Spin-3/2 Ising model on the hcp lattice, with J₁, J₁′ and D

The infinite hcp lattice consists of the integer points (x, y, z) with x − y ≡ 0 mod 3 for even z and x − y ≡ 1 mod 3 for odd z, with metric R² = x² + xy + y² + 2z². Each site has a doubled spin S = ±1 or ±3, and H = Σ J SᵢSⱼ + Σ D Sᵢ², counting each pair once, with couplings labelled by symmetry class.

class | R² | example | pairs per site
1 | 3 | (0,0,0) to (1,1,0), Δz = 0 | 3
1′ | 3 | (0,0,0) to (1,0,1), Δz = ±1 | 3

Bound the ground-state energy per site, E₀, for (J₁, J₁′, D) = (3, 1, 6), (3, −2, 7), (5, −1, 1), (2, 1, 1), (3, −1, 3) and (2, 1, 3).

With spatial averages Q = ⟨S²⟩ and C = ⟨SᵢSⱼ⟩, the energy per site is E = 3J₁C₁ + 3J₁′C₁′ + DQ. An inequality that holds in every state of a small cluster can be averaged over all the cluster's symmetry images. That makes it a linear constraint on these moments in any configuration, periodic or not. Below, a, b, c, … are the values on a cluster's sites, in order, and brackets give the classes of their pairs. Each step adds a constraint that the last optimum violates, and minimizes E again. The steps were picked from a wider search, with the final certificate known.

For (3, 1, 6), E = 6Q + 9C₁ + 3C₁′. Term by term, E ≥ −102 at the moments (Q, C₁, C₁′) = (1, −9, −9).
On the pair a (0,0,0), b (1,1,0) [in class 1], ⟨(a+b)²⟩ = 2Q + 2C₁, so L₁ = Q + C₁ ≥ 0. It was −8 at the last optimum; now linear programming gives E ≥ −54 at (9, −9, −9).
On the equilateral triangle a (0,0,0), b (1,1,0), c (−1,2,0) [all pairs in class 1], ⟨(a+b+c)²⟩ = 3Q + 6C₁ ≥ 1, as the sum is odd, so L₂ = −1 + 3Q + 6C₁ ≥ 0. It was −28; now E ≥ −24 at (1, −1/3, −9).
On (0,0,0), (1,0,1) [in class 1′], ⟨(a+b)²⟩ = 2Q + 2C₁′, so L₃ = Q + C₁′ ≥ 0. It was −8; now E ≥ −12 at (9, −13/3, −9).
On (0,0,0), (1,1,0), (1,0,1) [ab in class 1; ac, bc in 1′], (a+b+c)² ≥ 1 gives L₄ = −1 + 3Q + 2C₁ + 4C₁′ ≥ 0. It was −56/3; now E ≥ 2 at (1, −1/3, −1/3).
The certificate is E − 2 = (5/4)L₂ + (3/4)L₄, in which no term is negative. From above, a search of periodic cells suggests S = −1 where x + y ≡ 0 mod 2; otherwise S = +1 (4-site cell). Per cell SᵢSⱼ sums to −4 over 12 and −4 over 12 pairs, which matches the optimum, so E₀ = 2.
Relative to the ordering energy (a uniformly random configuration’s energy minus this one’s), 30 − 2 = 28, the gap went 371%, 200%, 93%, 50%, 0, and dropping one constraint reopens it to 125% (L₂) or 50% (L₄). For general couplings the multipliers are (2J₁ − J₁′)/4 on L₂, 3J₁′/4 on L₄ and (2D − 3J₁ − 3J₁′)/2 on (−1 + Q). Varying J₁′ alone, the proof holds for 0 ≤ J₁′ ≤ 1. Below 0 the structure is beaten by S = −1 where x + y + z ≡ 0 mod 2; otherwise S = +1 (4-site cell), with moments (1, −1/3, 1/3).

For (3, −2, 7), E = 7Q + 9C₁ − 6C₁′. With L₁ to L₄, E ≥ −50 at (1, −1/3, 9).
On the sites of L₄, (a+b−c)² ≥ 1 gives L₅ = −1 + 3Q + 2C₁ − 4C₁′ ≥ 0. It was −104/3; now E ≥ −2 at (9, −13/3, 13/3).
On the sites of L₂, ab + ac + bc ≥ −9 in all 4³ states, so L₆ = 3 + C₁ ≥ 0. It was −4/3; now E ≥ −2/3 at (19/3, −3, 3).
On the regular tetrahedron a (2,−1,0), b (0,0,0), c (1,1,0), d (1,0,1) [ab, ac, bc in 1; ad, bd, cd in 1′], ⟨(a+b+c−d)²⟩ = 4Q + 6C₁ − 6C₁′, so L₇ = 2Q + 3C₁ − 3C₁′ ≥ 0. It was −16/3; now E ≥ 2 at (1, −1/3, 1/3).
The certificate is E − 2 = (1/2)L₂ + 2L₇ + (3/2)(−1 + Q). Take S = −1 where x + y + z ≡ 0 mod 2; otherwise S = +1 (4-site cell). Per cell SᵢSⱼ sums to −4 over 12 and 4 over 12 pairs, which matches the optimum, so E₀ = 2.
Relative to the ordering energy, 35 − 2 = 33, the gap went 158%, 12%, 8.1%, 0, and dropping one constraint reopens it to 4.0% (L₂) or 8.1% (L₇). As C₁ = −1/3 + (1/6)L₂ − (1/2)(−1 + Q), any configuration within ε of E₀ has −1/3 − (1/3)ε ≤ C₁ ≤ −1/3 + (1/3)ε.

For (5, −1, 1), E = Q + 15C₁ − 3C₁′. With L₁ to L₇, E ≥ −45 at (9, −3, 3).
The certificate is E + 45 = 12L₆ + L₇ + (9 − Q). Take S = −3 where x + y + z ≡ 0 mod 2; otherwise S = +3 (4-site cell). Per cell SᵢSⱼ sums to −36 over 12 and 36 over 12 pairs, which matches the optimum, so E₀ = −45.
Relative to the ordering energy, 5 + 45 = 50, dropping one constraint reopens the gap to 32% (L₆) or 12% (L₇). The simpler choice of S = +3 everywhere has moments (9, 9, 9), so the certificate's nonzero terms are L₆ = 12 and L₇ = 18, and it lies 12·12 + 18 = 162 above the lower bound.

For (2, 1, 1), E = Q + 6C₁ + 3C₁′. With L₁ to L₇, E ≥ −24 at (9, −3, −5).
On the sites of L₄, ab + ac + bc ≥ −9 in all 4³ states, so L₈ = 9 + C₁ + 2C₁′ ≥ 0. It was −4; now E ≥ −62/3 at (19/3, −3, −3).
On the sites of L₇, ⟨(a+b+c+d)²⟩ = 4Q + 6C₁ + 6C₁′, so L₉ = 2Q + 3C₁ + 3C₁′ ≥ 0. It was −16/3; now E ≥ −18 at (9, −3, −3).
The certificate is E + 18 = 3L₆ + L₉ + (9 − Q). Take S = −3 where x + y ≡ 0 mod 2; otherwise S = +3 (4-site cell). Per cell SᵢSⱼ sums to −36 over 12 and −36 over 12 pairs, which matches the optimum, so E₀ = −18.
Relative to the ordering energy, 5 + 18 = 23, the gap went 26%, 12%, 0, and dropping one constraint reopens it to 17% (L₆) or 12% (L₉). For general couplings the multipliers are 3J₁ − 3J₁′ on L₆, J₁′ on L₉ and 2J₁′ − D on (9 − Q). Varying J₁′ alone, the proof holds for 1/2 ≤ J₁′ ≤ 2.

For (3, −1, 3), E = 3Q + 9C₁ − 3C₁′. With L₁ to L₉, E ≥ −35/3 at (19/3, −3, 11/9).
On the regular tetrahedron a (2,−1,0), b (0,0,0), c (1,1,0), d (1,0,1), add these lines, whose means follow the arrows:
  3(a² + b² + c²) + d² → 10Q
  6(ab + ac + bc) → 18C₁
  −4(ad + bd + cd) → −12C₁′
Over 4⁴ states the least sum is 0, so L₁₀ = 5Q + 9C₁ − 6C₁′ ≥ 0. It was −8/3; now E ≥ −31/3 at (19/3, −3, 7/9).
On a cluster of 6 sites, optimized weights (not listed), checked on all 4⁶ states, give L₁₁ = 27 + 55Q + 114C₁ − 44C₁′ ≥ 0. It was −8/9; now E ≥ −567/55 at (351/55, −3, 9/11).
The certificate is E + 567/55 = (351/110)L₆ + (3/10)L₁₀ + (3/110)L₁₁. Take S = −1 where y ≡ 0, 2 mod 10; S = +1 for 5, 7; S = −3 for 3, 6, 9; otherwise S = +3 (20-site cell). Per cell SᵢSⱼ sums to −164 over 60 and 44 over 60 pairs, and the moments are (29/5, −41/15, 11/15), so −567/55 ≤ E₀ ≤ −47/5. The gap, (351/110)·(4/15) + (3/110)·(32/15) = 10/11, comes from L₆ = 4/15 and L₁₁ = 32/15. The search did not close it.
Relative to the ordering energy, 15 + 47/5 = 122/5, the gap went 9.3%, 3.8%, 3.7%, and dropping one constraint widens it to 18% (L₆), 6.0% (L₁₀) or 3.8% (L₁₁). The simpler choice of S = +3 where y ≡ 0, 3 mod 7; S = +1 for 4, 6; otherwise S = −3 (14-site cell) has moments (47/7, −59/21, 29/21), so the certificate's nonzero terms are L₆ = 4/21 and L₁₁ = 320/21, and it lies (351/110)·(4/21) + (3/110)·(320/21) = 394/385 above the lower bound.

For (2, 1, 3), E = 3Q + 6C₁ + 3C₁′. With L₁ to L₁₁, E ≥ −8/3 at (19/3, −3, −11/9).
On the sites of L₁₀, add:
  3(a² + b² + c²) + d² → 10Q
  6(ab + ac + bc) → 18C₁
  4(ad + bd + cd) → 12C₁′
Over 4⁴ states the least sum is 0, so L₁₂ = 5Q + 9C₁ + 6C₁′ ≥ 0. It was −8/3; now E ≥ −4/3 at (19/3, −3, −7/9).
On a cluster of 6 sites, optimized weights (not listed), checked on all 4⁶ states, give L₁₃ = 27 + 55Q + 114C₁ + 44C₁′ ≥ 0. It was −8/9; now E ≥ −72/55 at (351/55, −3, −9/11).
The certificate is E + 72/55 = (21/110)L₆ + (3/10)L₁₂ + (3/110)L₁₃. Take S = −1 where y + 5z ≡ 0, 2 mod 10; S = +1 for 5, 7; S = −3 for 3, 6, 9; otherwise S = +3 (20-site cell). Per cell SᵢSⱼ sums to −164 over 60 and −44 over 60 pairs, and the moments are (29/5, −41/15, −11/15), so −72/55 ≤ E₀ ≤ −6/5. The gap, (21/110)·(4/15) + (3/110)·(32/15) = 6/55, comes from L₆ = 4/15 and L₁₃ = 32/15. The search did not close it.
Relative to the ordering energy, 15 + 6/5 = 81/5, the gap went 9.1%, 0.82%, 0.67%, and dropping one constraint widens it to 1.9% (L₆), 4.1% (L₁₂) or 0.82% (L₁₃). The simpler choice of S = −1 where 2y + 7z ≡ 0, 3, 13 mod 14; S = +1 for 6, 9, 10; S = −3 for 2, 5, 8, 11; otherwise S = +3 (14-site cell) has moments (39/7, −17/7, −1), so the certificate's nonzero terms are L₆ = 4/7 and L₁₃ = 88/7, and it lies (21/110)·(4/7) + (3/110)·(88/7) = 174/385 above the lower bound.

The searches whose results were kept took 7 s.